Freezing one spin at a time: a lower bound for a 12-site piece of the triangular lattice in the Hubbard model

The sites, with one orbital each, lie on a triangular grid:

   1   2
 3       4   5
   6   7   8   9  10
    11          12

The 17 nearest-neighbour bonds are 1–2, 4–5, 6–7–8–9–10, 1–3, 2–4, 3–6, 4–7, 4–8, 5–8, 5–9, 6–11, 7–11, 9–12 and 10–12. The Hamiltonian is H = −t Σ hᵢⱼ + U Σ nᵢ↑nᵢ↓, where hᵢⱼ = Σσ (c†ᵢσ cⱼσ + h.c.) hops along a bond. Here t = 1 and U = 1, so energies are in units of t.

We bound E₀, the lowest energy of this finite lattice model with 12 electrons, from below using only 12×12 matrices.

Bounds are rounded outwards (lower ones down, upper ones up), unless marked “about”. Gaps and percentages come from the printed numbers.

The one-electron levels are −3.281, −2.242, −1.572, −1.410, −0.391, 0.499, 0.643, 1, 1.164, 1.574, 1.855 and 2.160, so 12 free electrons close a shell below a gap of 0.144. Minimizing the one-body part and the interaction separately gives about −16.79. From above, the best determinant found, with Sᶻ = 1, gives −13.724 and a Lanczos vector of spin 0 over 853,776 determinants gives E₀ ≤ −13.896, a correlation energy of 0.172.

Every multiplet has a state with six electrons of each spin. Write H = H↑ + H↓, where H↑ has the up spins' one-body terms and half of the interaction. The down electrons don't move in H↑ (a Falicov–Kimball model), so its minimum is found by freezing them on six sites, raising those by 0.5, and filling the lowest six levels. H↓ has the same minimum. There are 924 patterns, in 672 symmetry classes, and all were bounded in interval arithmetic in 0.03 s. These are the lowest eight and the highest two. A bond is cut if just one of its ends holds a frozen electron.

frozen on | equivalent patterns | bonds cut | moving electrons there | energy ≥
{1, 4, 6, 8, 9, 10} | 2 | 13 | 2.13 | −7.2235
{1, 4, 6, 8, 10, 12} | 1 | 13 | 2.18 | −7.2150
{1, 6, 8, 9, 10, 12} | 1 | 9 | 2.20 | −7.2136
{4, 6, 8, 9, 10, 12} | 1 | 9 | 2.22 | −7.2120
{1, 4, 6, 9, 10, 12} | 1 | 11 | 2.19 | −7.2089
{1, 4, 8, 9, 10, 12} | 1 | 8 | 2.24 | −7.1946
{6, 7, 8, 9, 10, 12} | 1 | 7 | 2.26 | −7.1935
{1, 6, 7, 8, 9, 10} | 2 | 11 | 2.23 | −7.1873
{1, 2, 3, 5, 7, 11} | 1 | 9 | 2.98 | −6.7778
{1, 2, 3, 5, 6, 11} | 1 | 6 | 3.10 | −6.7743

With {1, 4, 6, 8, 9, 10} frozen, the filled levels are −2.991, −1.996, −1.312, −1.203, −0.303 and 0.581, and the next is 1.022. No pattern cuts more than its 13 bonds. Before rounding, the filled levels add up to the table's first energy, so E₀ ≥ 2×(−7.2235) = −14.4470. That closes 81% of the distance from −16.79 to the upper bound and leaves 320% of the correlation energy.

Nothing yet makes the frozen and the moving electrons share one density, as the two spins do at Sᶻ = 0 in any multiplet. Adding Σ wᵢ(nᵢ↑ − nᵢ↓) to H↑ and subtracting it from H↓ leaves H unchanged, and keeps the halves mirror images. A moving electron now pays wᵢ and a frozen one −wᵢ. The table gives mean densities per spin and site for the pattern above, each rounded on its own, and tuned values of w, with w₁ = 0.

equivalent sites | frozen | moving | trial state | w
1 | 1 | 0.37 | 0.48 | 0
2 | 0 | 0.69 | 0.59 | 0.03
3 | 0 | 0.69 | 0.61 | 0.05
4 | 1 | 0.38 | 0.46 | −0.04
5 | 0 | 0.65 | 0.55 | 0
6 | 1 | 0.34 | 0.44 | −0.04
7 | 0 | 0.59 | 0.49 | −0.04
8 | 1 | 0.35 | 0.44 | −0.09
9 | 1 | 0.37 | 0.46 | −0.08
10, 12 | 1/2 | 0.41 | 0.42 | −0.09
11 | 0 | 0.75 | 0.61 | 0.02

lowest patterns now | bonds cut | filled levels' sum ≥ | Σw over the pattern | energy ≥
{1, 3, 4, 9, 10, 11} | 12 | −7.2064 | −0.14 | −7.0664
{1, 2, 3, 4, 10, 11} | 8 | −7.0943 | −0.03 | −7.0643
{2, 3, 5, 7, 10, 11} | 13 | −7.0943 | −0.03 | −7.0643
{1, 3, 4, 5, 6, 10} | 10 | −7.1825 | −0.12 | −7.0625
{2, 3, 5, 9, 10, 11} | 11 | −7.1323 | −0.07 | −7.0623
{2, 3, 5, 7, 8, 10} | 13 | −7.2020 | −0.14 | −7.0620

So E₀ ≥ 2×(−7.0664) = −14.1328, and the gap shrinks by 57%, to 138% of the correlation energy. For other U and electron numbers N the same steps give:

U | N | a lowest pattern at w = 0 | bonds cut | E₀ ≥ | with tuned w | E₀ ≤ (determinant)
−4 | 12 | {2, 3, 5, 7, 10, 11} | 13 | −33.537 | −33.062 | −30.875
0.5 | 12 | {4, 6, 8, 9, 10, 12} | 9 | −15.569 | −15.371 | −15.239
2 | 12 | {1, 4, 6, 8, 9, 10} | 13 | −12.501 | −12.008 | −10.844
4 | 12 | {1, 4, 6, 8, 9, 10} | 13 | −9.537 | −8.952 | −6.244
8 | 12 | {1, 4, 6, 8, 9, 10} | 13 | −6.065 | −5.678 | −3.225
16 | 12 | {1, 4, 6, 8, 9, 10} | 13 | −3.279 | −3.135 | −1.622
1 | 6 | {1, 2, 3} | 2 | −13.983 | −13.556 | −13.372
1 | 8 | {5, 8, 10, 11} | 9 | −15.988 | −15.809 | −15.649
1 | 10 | {4, 8, 9, 10, 11} | 10 | −16.089 | −15.881 | −15.658
1 | 14 | {4, 6, 7, 8, 9, 10, 12} | 7 | −12.069 | −11.690 | −11.328
1 | 16 | {2, 3, 4, 5, 6, 7, 8, 9} | 6 | −8.879 | −8.432 | −8.151
1 | 18 | {1, 3, 4, 5, 6, 7, 8, 9, 11} | 4 | −4.969 | −4.462 | −4.274